Conserved strings in the cluster model in a field on a star with four arms

Each site has a spin ½ with Pauli matrices X, Y, Z, and a string is a product of these. Find the lowest eigenvalue E₀, and the next, of
  (a) H = −2X₁Z₂Z₃Z₄Z₅ − 2Z₁X₂ − Z₁X₃ − 2Z₁X₄ − 2Z₁X₅ − 3X₁ − X₂ − X₃ − X₄ − X₅
  (b) H = −2X₁Z₂Z₃Z₄Z₅ − Z₁X₂ − Z₁X₃ − Z₁X₄ − Z₁X₅ − X₁ − X₂ − X₃ − X₄ − X₅
  (c) H = −4X₁Z₂Z₃Z₄Z₅ − 4Z₁X₂ − 4Z₁X₃ − 4Z₁X₄ − 4Z₁X₅ − X₁ − X₂ − X₃ − X₄ − X₅
  (d) H = −X₁Z₂Z₃Z₄Z₅ − 3Z₁X₂ − 3Z₁X₃ − 3Z₁X₄ − Z₁X₅ − 2X₁ − 2X₂ − 2X₃ − 2X₄ − 3X₅

Lower bounds are rounded down. Percentages come from the rounded numbers as printed.

(a) A sum Σ aP of mutually anticommuting strings squares to Σ a², so it is at least −√(Σ a²). Splitting the terms into such groups,
  −3X₁ − 2Z₁X₂ ≥ −√(9 + 4) = −√13
  −X₅ − 2X₁Z₂Z₃Z₄Z₅ ≥ −√(1 + 4) = −√5
  −X₂ − X₃ − Z₁X₃ − X₄ − 2Z₁X₄ − 2Z₁X₅ ≥ −8 (term by term)
and E₀ ≥ −8 − √5 − √13 ≥ −13.8417.

The independent strings q₁ = X₂X₃, q₂ = X₂X₄ and q₃ = X₂X₅ commute with each other and with every term, so each can be set to ±1. Since Z₁X₃ = q₁·Z₁X₂, Z₁X₄ = q₂·Z₁X₂, Z₁X₅ = q₃·Z₁X₂, X₃ = q₁·X₂, X₄ = q₂·X₂, X₅ = q₃·X₂,
  H = −2X₁Z₂Z₃Z₄Z₅ + (−1 − q₁ − q₂ − q₃)X₂ + (−2 − q₁ − 2q₂ − 2q₃)Z₁X₂ − 3X₁.
Here X₁Z₂Z₃Z₄Z₅ and X₂ anticommute, and Z₁X₂ and X₁ anticommute, while the two groups commute. In a sector both groups and their product are traceless, so each gives a square root with either sign.

Each row is a sector. Its lowest level is the constant, if any, minus the length of each vector of coefficients.
q₁ q₂ q₃ | coefficients of X₁Z₂Z₃Z₄Z₅, X₂ | coefficients of Z₁X₂, X₁ | lowest level
+ + + | (−2, −4) | (−7, −3) | −2√5 − √58 ≈ −12.088
+ + − | (−2, −2) | (−3, −3) | −5√2 ≈ −7.071
+ − + | (−2, −2) | (−3, −3) | −5√2 ≈ −7.071
+ − − | (−2, 0) | (1, −3) | −2 − √10 ≈ −5.162
− + + | (−2, −2) | (−5, −3) | −2√2 − √34 ≈ −8.659
− + − | (−2, 0) | (−1, −3) | −2 − √10 ≈ −5.162
− − + | (−2, 0) | (−1, −3) | −2 − √10 ≈ −5.162
− − − | (−2, 2) | (3, −3) | −5√2 ≈ −7.071

Each choice of the q's and of the roots' signs holds one state. So E₀ = −2√5 − √58 ≈ −12.0879, with one state. The next level is −2√2 − √34, and the gap is −2√2 + 2√5 − √34 + √58 ≈ 3.4285. The first bound was 15% too low.

(b) Grouping the terms,
  −X₁ − Z₁X₂ ≥ −√(1 + 1) = −√2
  −X₅ − 2X₁Z₂Z₃Z₄Z₅ ≥ −√(1 + 4) = −√5
  −X₂ − X₃ − Z₁X₃ − X₄ − Z₁X₄ − Z₁X₅ ≥ −6 (term by term)
and E₀ ≥ −6 − √2 − √5 ≥ −9.6503.

As before,
  H = −2X₁Z₂Z₃Z₄Z₅ + (−1 − q₁ − q₂ − q₃)X₂ + (−1 − q₁ − q₂ − q₃)Z₁X₂ − X₁.

q₁ q₂ q₃ | coefficients of X₁Z₂Z₃Z₄Z₅, X₂ | coefficients of Z₁X₂, X₁ | lowest level
+ + + | (−2, −4) | (−4, −1) | −2√5 − √17 ≈ −8.595
+ + − | (−2, −2) | (−2, −1) | −2√2 − √5 ≈ −5.064
+ − + | (−2, −2) | (−2, −1) | −2√2 − √5 ≈ −5.064
+ − − | (−2, 0) | (0, −1) | −3
− + + | (−2, −2) | (−2, −1) | −2√2 − √5 ≈ −5.064
− + − | (−2, 0) | (0, −1) | −3
− − + | (−2, 0) | (0, −1) | −3
− − − | (−2, 2) | (2, −1) | −2√2 − √5 ≈ −5.064

Each choice of the q's and of the roots' signs holds one state. So E₀ = −2√5 − √17 ≈ −8.5952, with one state. The next level is −2√2 − √5, and the gap is −2√2 + √5 + √17 ≈ 3.5307. The first bound was 12% too low.

(c) Grouping the terms,
  −X₁ − 4Z₁X₂ ≥ −√(1 + 16) = −√17
  −X₅ − 4X₁Z₂Z₃Z₄Z₅ ≥ −√(1 + 16) = −√17
  −X₂ − X₃ − 4Z₁X₃ − X₄ − 4Z₁X₄ − 4Z₁X₅ ≥ −15 (term by term)
and E₀ ≥ −15 − 2√17 ≥ −23.2463.

As before,
  H = −4X₁Z₂Z₃Z₄Z₅ + (−1 − q₁ − q₂ − q₃)X₂ + (−4 − 4q₁ − 4q₂ − 4q₃)Z₁X₂ − X₁.

q₁ q₂ q₃ | coefficients of X₁Z₂Z₃Z₄Z₅, X₂ | coefficients of Z₁X₂, X₁ | lowest level
+ + + | (−4, −4) | (−16, −1) | −4√2 − √257 ≈ −21.688
+ + − | (−4, −2) | (−8, −1) | −2√5 − √65 ≈ −12.534
+ − + | (−4, −2) | (−8, −1) | −2√5 − √65 ≈ −12.534
+ − − | (−4, 0) | (0, −1) | −5
− + + | (−4, −2) | (−8, −1) | −2√5 − √65 ≈ −12.534
− + − | (−4, 0) | (0, −1) | −5
− − + | (−4, 0) | (0, −1) | −5
− − − | (−4, 2) | (8, −1) | −2√5 − √65 ≈ −12.534

Each choice of the q's and of the roots' signs holds one state. So E₀ = −4√2 − √257 ≈ −21.6881, with one state. The next level is −2√5 − √65, and the gap is 4√2 − 2√5 − √65 + √257 ≈ 9.1537. The first bound was 7.2% too low.

(d) Grouping the terms,
  −2X₁ − 3Z₁X₂ ≥ −√(4 + 9) = −√13
  −3X₅ − X₁Z₂Z₃Z₄Z₅ ≥ −√(9 + 1) = −√10
  −2X₂ − 2X₃ − 3Z₁X₃ − 2X₄ − 3Z₁X₄ − Z₁X₅ ≥ −13 (term by term)
and E₀ ≥ −13 − √10 − √13 ≥ −19.7679.

As before,
  H = −X₁Z₂Z₃Z₄Z₅ + (−2 − 2q₁ − 2q₂ − 3q₃)X₂ + (−3 − 3q₁ − 3q₂ − q₃)Z₁X₂ − 2X₁.

q₁ q₂ q₃ | coefficients of X₁Z₂Z₃Z₄Z₅, X₂ | coefficients of Z₁X₂, X₁ | lowest level
+ + + | (−1, −9) | (−10, −2) | −2√26 − √82 ≈ −19.253
+ + − | (−1, −3) | (−8, −2) | −√10 − 2√17 ≈ −11.408
+ − + | (−1, −5) | (−4, −2) | −2√5 − √26 ≈ −9.571
+ − − | (−1, 1) | (−2, −2) | −3√2 ≈ −4.243
− + + | (−1, −5) | (−4, −2) | −2√5 − √26 ≈ −9.571
− + − | (−1, 1) | (−2, −2) | −3√2 ≈ −4.243
− − + | (−1, −1) | (2, −2) | −3√2 ≈ −4.243
− − − | (−1, 5) | (4, −2) | −2√5 − √26 ≈ −9.571

Each choice of the q's and of the roots' signs holds one state. So E₀ = −2√26 − √82 ≈ −19.2534, with one state. The next level is −√10 − 2√17, and the gap is −√10 − 2√17 + 2√26 + √82 ≈ 7.8449. The first bound was 2.7% too low.